Choosing moments to bound the energy of a seven-site cluster with 13 bonds in the attractive Hubbard model

The seven sites have one orbital each, and the 13 bonds are 1–2–3–4–5–6, 1–3, 1–5, 1–7, 2–5, 2–7, 3–6, 3–7 and 4–6. The Hamiltonian is H = −t Σ hᵢⱼ + U Σ nᵢ↑nᵢ↓, where hᵢⱼ = Σσ (c†ᵢσ cⱼσ + h.c.) hops along a bond. Here t = 1 and U = −6, so energies are in units of t.

E₀ is the lowest energy of this finite lattice model with four electrons. Which of 10 families of constraints raise a lower bound on it most?

Bounds are rounded outwards (lower ones down, upper ones up). Unless stated otherwise, gaps and percentages come from the printed numbers.

The one-electron levels are −3.819, −1.507, −0.245, 1 (twice), 1.193 and 2.379, so four free electrons close a shell below a gap of 1.262, at a total of −10.65. With the interaction, the best determinant found gives E₀ ≤ −15.2725, and a Lanczos vector of spin 0 over 441 determinants gives E₀ ≤ −16.6719. Their difference, 1.3994, serves as the correlation energy.

A ground state makes the matrix ⟨A†B⟩ positive semidefinite for A, B in any list of operators, and has ⟨A†(Σnᵢ − 4)⟩ = 0, so the least ⟨H⟩ under these conditions is a lower bound. The first list has 1, cᵢσ, nᵢ, nᵢ↑nᵢ↓, cᵢ↑cᵢ↓, the spins Sᵢ and their adjoints. Averaging over spin rotations and the four permutations of the sites that preserve H leaves 92 unknown moments, and the bound is −22.6532, which up to rounding is the free value plus U for two pairs. No state has the optimal moments found. They make site 4 empty, single and double with probabilities p₀ = 0.639, p₁ = 0.000 and p₂ = 0.361, for which Cauchy–Schwarz limits √(⟨h₃₄⟩² + ⟨h₄₅⟩² + ⟨h₄₆⟩²) to √(8p₁)(√p₀ + √p₂) = 0.00, yet they have √(0.535² + 1.017² + 1.444²) = 1.85.

At site 4 the equations of motion are
  [c₄↑, H] = −c₃↑ − c₅↑ − c₆↑ − 6n₄↓c₄↑,
  [n₄↓c₄↑, H] = −6n₄↓c₄↑ − (n₄↓c₃↑ − S⁻₄c₃↓ + c†₃↓c₄↑c₄↓) − (n₄↓c₅↑ − S⁻₄c₅↓ + c†₅↓c₄↑c₄↓) − (n₄↓c₆↑ − S⁻₄c₆↓ + c†₆↓c₄↑c₄↓).
They suggest some of these 10 candidates, each taken together with adjoints, spin-rotated images and i ↔ j:
- Hubbard operators: nᵢ↓cᵢ↑ on the 7 sites
- bond hops: c†ᵢσ cⱼσ′ on the 13 bonds
- charge-dressed electrons: nᵢcⱼ↑ on the 13 bonds
- pair-dressed holes: c†ⱼ↓cᵢ↑cᵢ↓ on the 13 bonds
- electron triples: cᵢ↑cᵢ↓cⱼ↑ on the 13 bonds
- distant charge dressings: nᵢcₖ↑ on the 8 pairs i, k two bonds apart
- distant hops: c†ᵢσ cₖσ′ on the 8 pairs i, k two bonds apart
- two-site density matrices: ρ ⪰ 0 on the 13 bonds
- three-site density matrices: ρ ⪰ 0 on the 23 connected triples
- stationarity conditions: ⟨[H, A†B]⟩ = 0, true of any eigenstate, for A and B of the form cᵢ↑ or nᵢ↓cᵢ↑

Each round tries every candidate left. The table gives the share of the remaining gap that it closes, and the best is kept. A row ends when its family is kept. We stop after six rounds. Figures for sets whose bounds aren't printed use unrounded values.

candidate | round 1 | round 2 | round 3 | round 4 | round 5 | round 6
Hubbard operators | 91%
bond hops | 80% | 0.3% | 3% | 1% | 6% | 3%
charge-dressed electrons | 0.2% | 39%
pair-dressed holes | 0% | 18% | 77%
electron triples | 0% | 0% | 0.3% | 10% | 5% | 6%
distant charge dressings | 0% | 26% | 24% | 30% | 31%
distant hops | 6% | 0% | 4% | 0.4% | 4% | 0%
two-site density matrices | 67% | 7% | 1% | <0.1% | 0% | 0%
three-site density matrices | 81% | 35% | 38% | 42%
stationarity conditions | 0% | 2% | 0.4% | 3% | 7% | 6%

round | added | moments | largest block | seconds for the kept set | E₀ ≥ | gap/correlation energy
1 | Hubbard operators | 126 | 10 | 0.06 | −17.2121 | 39%
2 | charge-dressed electrons | 314 | 24 | 0.2 | −17.0022 | 24%
3 | pair-dressed holes | 604 | 38 | 0.5 | −16.7469 | 5.4%
4 | three-site density matrices | 1052 | 38 | 1.9 | −16.7155 | 3.1%
5 | distant charge dressings | 1172 | 41 | 1.9 | −16.7020 | 2.2%
6 | electron triples | 1211 | 41 | 2.7 | −16.7001 | 2.0%

The pair-dressed holes work together with the charge-dressed electrons: they raise the bound by 0.096 in round 2, but by 0.2553 in round 3. Once the Hubbard operators are in, the gain from three-site density matrices falls from 4.850 to 0.191. Leaving one family out of the final set multiplies its gap by 2.0 (Hubbard operators), 3.9 (charge-dressed electrons), 4.0 (pair-dressed holes), 1.70 (three-site density matrices), 1.46 (distant charge dressings) and 1.07 (electron triples).

Here are some uncertified moments of the optima found, beside the symmetry-averaged trial state's. Spin correlations are left out where the energy needn't fix them yet.

moment | round 1 | round 2 | round 6 | trial state
⟨n₁⟩ | 0.590 | 0.526 | 0.567 | 0.577
⟨n₃⟩ | 0.515 | 0.545 | 0.419 | 0.405
⟨n₄⟩ | 0.669 | 0.650 | 0.749 | 0.767
⟨n₅⟩ | 0.488 | 0.589 | 0.405 | 0.377
⟨n₇⟩ | 0.479 | 0.514 | 0.545 | 0.530
⟨n₁↑n₁↓⟩ | 0.210 | 0.174 | 0.188 | 0.192
⟨n₃↑n₃↓⟩ | 0.160 | 0.181 | 0.118 | 0.110
⟨n₄↑n₄↓⟩ | 0.268 | 0.252 | 0.294 | 0.303
⟨n₅↑n₅↓⟩ | 0.175 | 0.224 | 0.133 | 0.120
⟨n₇↑n₇↓⟩ | 0.165 | 0.182 | 0.188 | 0.180
⟨h₁₂⟩ | 0.780 | 0.815 | 0.875 | 0.890
⟨h₁₃⟩ | 0.654 | 0.624 | 0.623 | 0.626
⟨h₁₅⟩ | 0.493 | 0.472 | 0.353 | 0.335
⟨h₁₇⟩ | 0.760 | 0.727 | 0.805 | 0.815
⟨h₃₄⟩ | 0.567 | 0.531 | 0.462 | 0.457
⟨h₃₇⟩ | 0.567 | 0.638 | 0.579 | 0.566
⟨h₄₅⟩ | 0.646 | 0.667 | 0.660 | 0.656
⟨S₁·S₂⟩ | – | – | −0.051 | −0.052
⟨S₁·S₃⟩ | – | – | −0.032 | −0.030
⟨S₁·S₅⟩ | – | – | −0.015 | −0.012
⟨S₁·S₇⟩ | – | – | −0.044 | −0.045
⟨S₃·S₄⟩ | – | – | −0.020 | −0.019
⟨S₃·S₇⟩ | – | – | −0.030 | −0.028

With the multipliers checked in interval arithmetic, the families kept give −16.7001 ≤ E₀ ≤ −16.6719. For other values of U, here is the bracket with the first list and Hubbard operators, and the share of it that one more family closes.

U | −8 | −2 | 1 | 2 | 4 | 8 | 16
E₀ ≤ | −19.667 | −12.099 | −10.116 | −9.679 | −9.029 | −8.260 | −7.575
E₀ ≥ | −20.263 | −12.239 | −10.156 | −9.815 | −9.401 | −8.993 | −8.612
bond hops | 0.2% | 4% | 31% | 30% | 27% | 26% | 26%
charge-dressed electrons | 38% | 55% | 65% | 63% | 59% | 56% | 55%
pair-dressed holes | 18% | 33% | 48% | 44% | 35% | 24% | 16%
electron triples | 0% | 0% | 0% | 0% | 0% | 0% | 0%
distant charge dressings | 22% | 42% | 48% | 45% | 38% | 29% | 20%
distant hops | 0% | 0% | 0% | 0% | 0% | 0.1% | 0.4%
two-site density matrices | 9% | 4% | 16% | 16% | 18% | 20% | 19%
three-site density matrices | 36% | 49% | 55% | 53% | 52% | 56% | 60%
stationarity conditions | 3% | 0.4% | 7% | 8% | 8% | 7% | 5%